Thermal correlation of the spin-½ Heisenberg antiferromagnet on the dual bow-tie lattice with two types of bond at T = 12

The infinite dual bow-tie lattice has sites A, B and C in each cell (x,y). With a bare letter meaning cell 0, the bonds of type 1 are the translates of A–B, A–C(0,−1) and B–C; those of type 2 are the translates of A–B(1,0) and B–C(−1,0). Each site has Pauli matrices σ = (X, Y, Z), and H is the sum of σᵢ·σⱼ over bonds of type 1 and 2 σᵢ·σⱼ over bonds of type 2. Bound ⟨Z₁Z₂⟩, where spin 1 is on A and spin 2 is on B(1,0), in any equilibrium state at temperature T = 12 that has all of H's symmetries.

Bounds are rounded outwards (lower ones down, upper ones up), unless marked "about". Gaps come from the printed numbers.

In equilibrium no local operator a can lower the free energy, which gives the energy–entropy balance ⟨a†[H,a]⟩/T ≥ ⟨a†a⟩ ln(⟨a†a⟩/⟨aa†⟩). The right side is convex, and so at least its tangent (1 + t)⟨a†a⟩ − c⟨aa†⟩ whenever c ≥ eᵗ.

Number the nearby sites 3 = B, 4 = C(0,−1), 5 = A(1,0), 6 = C(1,0), 7 = C. Then [H, Z₁] = −2iY₁X₃ + 2iX₁Y₃ − 2iY₁X₄ + 2iX₁Y₄ − 4iY₁X₂ + 4iX₁Y₂, and so on. Symmetry, with complex conjugation, reduces the averages needed below to m₁ = ⟨Z₁Z₂⟩, m₂ = ⟨Z₁Z₃⟩, m₃ = ⟨Z₁Z₅⟩, m₄ = ⟨Z₁Z₆⟩, m₅ = ⟨Z₁Z₇⟩, m₆ = ⟨Z₁Z₄⟩, m₇ = ⟨Z₂Z₃⟩ and m₈ = ⟨Z₂Z₄⟩. Each inequality is scaled to whole numbers.

For a lower bound:
a = X₂ − X₁ − iY₁Z₂ + iZ₁Y₂ has ⟨a†a⟩ = 4 − 12m₁, ⟨aa†⟩ = 4 + 4m₁ and ⟨a†[H,a]⟩ = 32 − 120m₁ − 36m₂ + 12m₃ + 12m₄ + 24m₅ − 12m₆ + 12m₇ + 12m₈, and with t = 3/2, c = 9/2 gives 32 + 114m₁ − 9m₂ + 3m₃ + 3m₄ + 6m₅ − 3m₆ + 3m₇ + 3m₈ ≥ 0.
The positive operator (1 − X₁X₇)(1 − Y₁Y₇) gives 1 − 3m₅ ≥ 0.
Added with weights 1, 2, these make 34 + 114m₁ − 9m₂ + 3m₃ + 3m₄ − 3m₆ + 3m₇ + 3m₈ ≥ 0. As no m exceeds 1 in size, m₁ ≥ −29/57, about −0.509.

For an upper bound:
a = X₂ − X₁ + iY₁Z₂ − iZ₁Y₂ has ⟨a†a⟩ = 4 + 4m₁, ⟨aa†⟩ = 4 − 12m₁ and ⟨a†[H,a]⟩ = −32 − 56m₁ − 36m₂ − 4m₃ − 4m₄ − 8m₅ − 12m₆ − 4m₇ − 4m₈, and with t = 1/2, c = 5/3 gives −6 − 92m₁ − 9m₂ − m₃ − m₄ − 2m₅ − 3m₆ − m₇ − m₈ ≥ 0.
As no m exceeds 1 in size, m₁ ≤ 3/23, about 0.130.

Imposing this for every a on k connected sites, at 12 equally spaced t up to ±1.1, with stationarity and positive density matrices on k + 1 sites, is a semidefinite program. Gaps are relative to the size of a 14-site cluster's uncertified −0.18.
k | shapes of k sites | unknown averages | m₁ ≥ | m₁ ≤ | gap | time
1 | 2 | 3 | −1.000 | 0.334 | 741% | 0.08 s
2 | 3 | 9 | −0.339 | −0.100 | 133% | 0.3 s
3 | 7 | 84 | −0.253 | −0.131 | 68% | 3 s

At k = 3, the range is [−0.667, 0.334] without the balance inequalities, [−0.667, −0.120] with only the negative t, [−0.253, −0.102] with only the positive t, and [−0.257, −0.127] with four t up to ±0.9. Leaving out stationarity changes neither end by as much as 0.001. At other temperatures, with the t spaced to suit, it is [−0.047, −0.040] at T = 48, [−0.104, −0.078] at T = 24, [−0.515, −0.168] at T = 6 and [−0.648, −0.157] at T = 3.